Sums of squares for a spin-½ chain with XXZ, ZXX, YY and Z terms

Each site n ∈ ℤ has a spin ½, with Pauli matrices Xₙ, Yₙ, Zₙ, and

H = Σₙ [−XₙXₙ₊₁Zₙ₊₂ − ZₙXₙ₊₁Xₙ₊₂ − 2 YₙYₙ₊₁ + 2 Zₙ].

Bound the ground-state energy per site, e, by writing H as a constant plus squares.

Bounds are rounded outwards (lower ones down, upper ones up), but values after ≈ are rounded to the nearest. Gaps come from the printed numbers.

Term by term, e ≥ −6. Anticommuting terms do better, with a term shared among its translates where that helps: (−Z₁X₂X₃ − 2Y₃Y₄ + 2Z₃)² = 9 and (−(1/3)X₁X₂Z₃ − (1/3)X₂X₃Z₄ − (1/3)X₃X₄Z₅)² = 1/3, so e ≥ −3 − √(1/3) ≥ −3.578.

A square A†A has a nonnegative mean, and a Pauli string's lies in [−1, 1]. Write ≃ for equality once summed over translates.
A = 5 + 3Z₂ − 3Y₁Y₂ − 3X₂X₃Z₄ has A†A = 52 + 30Z₂ − 30Y₁Y₂ − 30X₂X₃Z₄ ≃ 52 + 30Z₁ − 30Y₁Y₂ − 30X₁X₂Z₃.
B = 5 + 3Z₃ − 3Y₃Y₄ − 3Z₁X₂X₃ has B†B = 52 + 30Z₃ − 30Y₃Y₄ − 30Z₁X₂X₃ ≃ 52 + 30Z₁ − 30Y₁Y₂ − 30Z₁X₂X₃.
The summand of H is then ≃ (1/30) A†A + (1/30) B†B − 52/15, so e ≥ −52/15 ≈ −3.4667.

Matrix-product states of bond dimension χ give e ≤ −3.263 (χ = 2), −3.2988 (χ = 4) and −3.3009 (χ = 8 to 32). From its unrounded means, the best has ⟨A†A⟩ = 2.5 and ⟨B†B⟩ = 2.5. With their weights these contribute 0.083 + 0.083 = 0.166, which up to rounding is its excess over −52/15. The best product state found has −2.5000, which puts the correlation energy at about 0.8009. Gaps to −3.3009 below are fractions of that.

A semidefinite program finds the best squares built from all strings, of limited length, in a window of sites, with leftover terms of H bounded by their size:

most factors | most sites spanned | window | strings | e ≥ | gap | time
1 | 1 | 4 | 13 | −4.663 | 170% | 0.01 s
1 | 1 | 12 | 37 | −4.622 | 165% | 0.02 s
2 | 2 | 4 | 40 | −3.459 | 20% | 0.02 s
2 | 2 | 10 | 112 | −3.348 | 5.9% | 0.1 s
2 | 3 | 6 | 100 | −3.346 | 5.6% | 0.08 s
3 | 3 | 4 | 112 | −3.415 | 14% | 0.06 s
3 | 3 | 6 | 208 | −3.340 | 4.9% | 0.4 s
2 | 3 | 10 | 184 | −3.319 | 2.3% | 0.5 s
3 | 3 | 8 | 304 | −3.3082 | 0.91% | 4 s
3 | 4 | 6 | 397 | −3.340 | 4.9% | 3 s

So −3.3082 ≤ e ≤ −3.3009. The lower bound comes from the row (3, 3, 8), by a separate certificate that is not printed. The row (2, 3, 10) falls from −3.319 to −3.334 when the squares may not use Xₙ anywhere, −3.331 without Yₙ, −3.324 without YₙZₙ₊₁, −3.324 without ZₙYₙ₊₁, −3.324 without Zₙ, −3.323 without XₙXₙ₊₁, −3.321 without YₙXₙ₊₁ and −3.321 without XₙYₙ₊₁. Other strings, which it uses no more than these, were not tested.

uncertified mean | best row's optimum | trial state
XₙXₙ₊₁Zₙ₊₂ | 0.426 | 0.423
ZₙXₙ₊₁Xₙ₊₂ | 0.426 | 0.423
YₙYₙ₊₁ | 0.564 | 0.552
Zₙ | −0.664 | −0.676